Casimir bounds for Mn₅ as a triangular bipyramid

All 5 sites are Mn²⁺ (s = 5/2). H = Σ J Sᵢ·Sⱼ over 9 bonds (model values, cm⁻¹):
J = 6 on 1–2, 1–3, 2–3
J = 2 on 1–4, 1–5, 2–4, 2–5, 3–4, 3–5
Bound E₀, the lowest of its 7776 energies, by splitting H into solvable pieces.

Bounds are rounded outwards (lower ones down, upper ones up). Gaps come from the printed bounds.

If H is a sum of pieces, E₀ is at least the sum of their lowest eigenvalues. S(A) sums the spins on the sites A, so S(A)² = Σ s(s+1) + 2Σ Sᵢ·Sⱼ. Two such spins of sizes a and b, coupled to c (written a ⊗ b → c), have S(A)·S(B) = [c(c+1) − a(a+1) − b(b+1)]/2. Images are under the 12 symmetries generated by (2 3), (4 5) and (1 2).

Minimizing each bond, E₀ ≥ −3×6×(5/2)×(5/2 + 1) − 6×2×(5/2)×(5/2 + 1) = −262.5. That would need S₁·S(2,3,4,5) = −4×8.75 = −35, below its minimum −27.5.

A star is a site with some of its neighbours. A linear program shares the couplings among stars:
  2 S₁·S(2,3,4,5) ≥ −2×(5/2)×(10 + 1) = −55; likewise S₂·S(1,3,4,5) and S₃·S(1,2,4,5)
  S₁·S(2,3) ≥ −(5/2)×(5 + 1) = −15; likewise S₂·S(1,3) and S₃·S(1,2)
Pairs in several pieces get their full J: 2×2 + 2×1 = 6 on 1–2 (and pairs equivalent by symmetry). So E₀ ≥ −3×55 − 3×15 = −210. No weights do better: ⟨Sᵢ·Sⱼ⟩ = −7.5 on 1–2, 1–3, 2–3; −6.25 on 1–4, 1–5, 2–4, 2–5, 3–4, 3–5 obeys all such inequalities at this energy. But it makes S(1,2,3,4)² = 35 + 2×(−3×7.5 − 3×6.25) = −47.5, below its minimum 0.

Adding triangles and tetrahedra:
  S(1,2,3,4)² ≥ 0; likewise S(1,2,3,5)²
  S(1,2,3)² ≥ (1/2)×(3/2) = 0.75
Pairs in several pieces get their full J: 3×2 = 6 on 1–2 (and pairs equivalent by symmetry). Subtract the squares' s(s+1) terms, 11×8.75 = 96.25. So E₀ ≥ 0.75 − 96.25 = −95.5. Bicliques such as S(1,2)·S(3,4,5) gain nothing.

S(A)², S(B)² and S(A)·S(B) commute, so mixed pieces are solvable too, bonded or not:
  2 S(4,5)·S(1,2,3) + 3 S(1,2,3)² is least at 5 ⊗ 3/2 → 7/2: 2×(−9) + 3×3.75 = −6.75
Subtract the squares' s(s+1) terms, 9×8.75 = 78.75. So E₀ ≥ −6.75 − 78.75 = −85.5.

Any state's mean energy bounds E₀ from above. A collinear state with 2, 3 down frustrates 1–4, 1–5, 2–3 and gives −2×37.5 − 4×12.5 + 2×12.5 + 37.5 = −62.5. In a coupled state Sᵢ acts as gᵢS(A) (projection theorem), with g = 1 at first. Joining A to B adds the energy K times the product S(A)·S(B), where K = Σ J gᵢgⱼ over the bonds between them:
  Align S(4,5) to 5: g = 1/2.
  S₁ with S₃, 5/2 ⊗ 5/2 → 1: product (2 − 8.75 − 8.75)/2 = −7.75, K = 6, energy −46.5; g scales by 1/2 and 1/2.
  S(1,3) with S₂, 1 ⊗ 5/2 → 3/2: product (3.75 − 2 − 8.75)/2 = −3.5, K = 2×6×(1/2) = 6, energy −21; g scales by (2 − 3.5)/3.75 = −2/5 and 7/5.
  S(1,2,3) with S(4,5), 3/2 ⊗ 5 → 7/2: product (15.75 − 3.75 − 30)/2 = −9, K = 4×2×(−1/5)×(1/2) + 2×2×(1/2)×(7/5) = 2, energy −18.
So E₀ ≤ −46.5 − 21 − 18 = −85.5, with S = 7/2.

method | certified E₀ | relative gap to −85.500
9 bonds | ≥ −262.500 | 207%
+ 41 stars | ≥ −210.000 | 146%
+ 9 triangles and tetrahedra | ≥ −95.500 | 12%
+ 13 bicliques | ≥ −95.500 | 12%
1 piece as above | ≥ −85.500 | 0
SDP, ⟨O†O⟩ ≥ 0 for O linear in the spins (3 moments, <0.1 s) | ≥ −90.417 | 5.8%
SDP, O quadratic (14 moments, <0.1 s) | ≥ −85.588 | 0.10%
collinear | ≤ −62.500 | 27%
coupled | ≤ −85.500 | 0

The bounds meet: E₀ = −85.5 cm⁻¹ exactly, and the coupled state minimizes every piece of the last split at once.